Barta's bound for the XXZ model on a 15-site fragment of the body-centred cubic lattice

For 15 spins 1/2, H = Σ (SᵢˣSⱼˣ + SᵢʸSⱼʸ + 2 SᵢᶻSⱼᶻ) over 28 bonds: 1–3, 1–4, 2–3, 2–4, 3–6, 3–7, 3–9, 4–7, 4–8, 4–9, 5–10, 5–11, 6–10, 6–12, 7–10, 7–11, 7–12, 7–13, 8–11, 8–13, 9–12, 9–13, 10–14, 10–15, 11–14, 11–15, 12–15, 13–15. Bound the lowest energy E with total Sᶻ = 3/2, and the step from E to the lowest energy with Sᶻ = 5/2.

Bounds are rounded outwards (lower ones down, upper ones up) unless marked “about”, and the stars' minima are rounded down. Errors and the step's range come from the printed bounds.

Rotating the sublattice {3,4,10,11,12,13} by π about z (Marshall) makes every exchange element −1/2, so E ≥ min Hψ/ψ for any ψ > 0 on the 5005 configurations with 6 spins down. If a counts antiparallel bonds, ψ = 1 has Hψ/ψ = 14 − 1.5a. As a is at most 28 and averages 28×2×6×9/(15×14) = 72/5, −28 ≤ E ≤ −7.600.

Take ψ = tᵃ with t = 1.35. Exchanging an antiparallel bond's spins adds −½t^(the change in a) to the diagonal energy. The worst configuration at each a:
a | configurations | down spins of the worst | Hψ/ψ
28 | 1 | {3,4,10,11,12,13} | −14 − ½(10t⁻⁵ + 8t⁻⁶ + 4t⁻⁷ + 2t⁻⁸ + 4t⁻⁹) ≥ −16.246
23 | 10 | {3,4,8,10,11,12} | −9 − ½(t⁵ + 6t⁻³ + 2t⁻⁴ + 9t⁻⁵ + 3t⁻⁶ + 2t⁻⁷) ≥ −14.137
22 | 22 | {3,4,9,10,11,12} | −8 − ½(t⁶ + 2t⁻² + 5t⁻³ + 3t⁻⁴ + 8t⁻⁵ + t⁻⁶ + 2t⁻⁷) ≥ −14.141
21 | 26 | {3,9…13} | −7 − ½(t⁷ + 3t⁻¹ + t⁻³ + 6t⁻⁴ + 5t⁻⁵ + t⁻⁶ + 4t⁻⁷) ≥ −14.189
20 | 57 | {3,4,7,10,11,12} | −6 − ½(t⁸ + 4t⁻² + 13t⁻³ + 2t⁻⁴) ≥ −15.557
19 | 110 | {3,4,7,10,12,13} | −5 − ½(t⁹ + 3t⁻¹ + 3t⁻² + 6t⁻³ + 4t⁻⁴ + 2t⁻⁵) ≥ −16.426
18 | 203 | {3,4,7,9,10,11} | −4 − ½(2t⁴ + 2t² + 2 + 6t⁻¹ + 2t⁻² + 4t⁻³) ≥ −13.728
17 | 408 | {3,4,5,7,11,12} | −3 − ½(t⁶ + t⁵ + t³ + 2t + 2 + t⁻¹ + 3t⁻² + 6t⁻³) ≥ −14.262
16 | 562 | {1,4,7,10,12,13} | −2 − ½(t⁷ + t⁵ + t³ + t + 1 + 5t⁻¹ + 5t⁻² + t⁻³) ≥ −14.161
15 | 818 | {3,4,7,9,11,12} | −1 − ½(t⁷ + 2t⁴ + t² + t + 2 + 7t⁻¹ + t⁻²) ≥ −13.861
14 | 1061 | {4,7,9,10,12,13} | −½(t⁷ + 2t⁵ + 4t + 3 + 2t⁻¹ + t⁻² + t⁻³) ≥ −13.989
13 | 810 | {3,6,7,10,12,13} | 1 − ½(2t⁷ + 5t + 2 + 2t⁻¹ + 2t⁻²) ≥ −12.837
12 | 476 | {3,4,7,9,12,13} | 2 − ½(2t⁷ + 2t² + 2t + 2 + 4t⁻¹) ≥ −11.827
11 | 272 | {1,6,9,12,13,15} | 3 − ½(t⁶ + t⁵ + t⁴ + 3t³ + t² + 2t + 1 + t⁻¹) ≥ −10.752
10 | 117 | {3,6,9,12,13,15} | 4 − ½(t⁷ + t⁵ + 2t⁴ + 2t³ + t² + 3t) ≥ −11.047
9 | 32 | {1,2,3,5,6,10} | 5 − ½(4t⁵ + 4t³ + t) ≥ −9.564
8 | 16 | {1,2,3,6,9,12} | 6 − ½(t⁷ + t⁶ + 3t⁴ + 3t) ≥ −8.121
7 | 4 | {1,2,3,4,6,9} | 7 − ½(t⁷ + t⁵ + 3t⁴ + t² + t) ≥ −5.897
So E ≥ −16.426. Raising t worsens the row a = 19, and lowering it a = 28. Numerically, those values of a hold 1.4% and 81% of the true state's weight.

For comparison, a star of d bonds with Sᶻ = m has its lowest level at −Δ/4 − ½√((d+1)²/4 + (Δ² − 1)m²) if |m| ≤ (d − 1)/2, where Δ = 2 is the zz coupling. Its polarized states, at Δd/4, lie higher. H is the sum of the stars of 4 and 5 bonds around {3,4,10,11,12,13}, with the minima −0.5 − ½√(2.5² + 3×1.5²) and −0.5 − ½√(3² + 3×2²), so E ≥ −2×2.303 − 4×2.792 = −15.774.

The eigenvector certifies −15.17147 ≤ E ≤ −15.17146. Barta's and Rayleigh's bounds, each optimized, with parameters counted after symmetry and errors relative to that upper end:
  tᵃ (1 parameter): −16.280 (7.3%) and −14.609 (3.7%)
  a factor per bond and site (12 parameters): −15.256 (0.56%) and −14.993 (1.2%)
  + pairs at distance 2 (25 parameters, 0.1 s): −15.216 (0.29%) and −15.129 (0.28%)
  + all pairs (28 parameters, 0.2 s): −15.215 (0.29%) and −15.130 (0.27%)
Rayleigh's best t is about 1.714, and at its unrounded value Barta's bound is about −71.1.

With 5 spins down, such functions give [−11.758, −11.439]. So by them alone the step lies between −11.758 + 15.13 = 3.372 and −11.439 + 15.215 = 3.776. That sector's eigenvector certifies [−11.49234, −11.49233], and the two eigenvectors narrow the difference to [3.67912, 3.67914].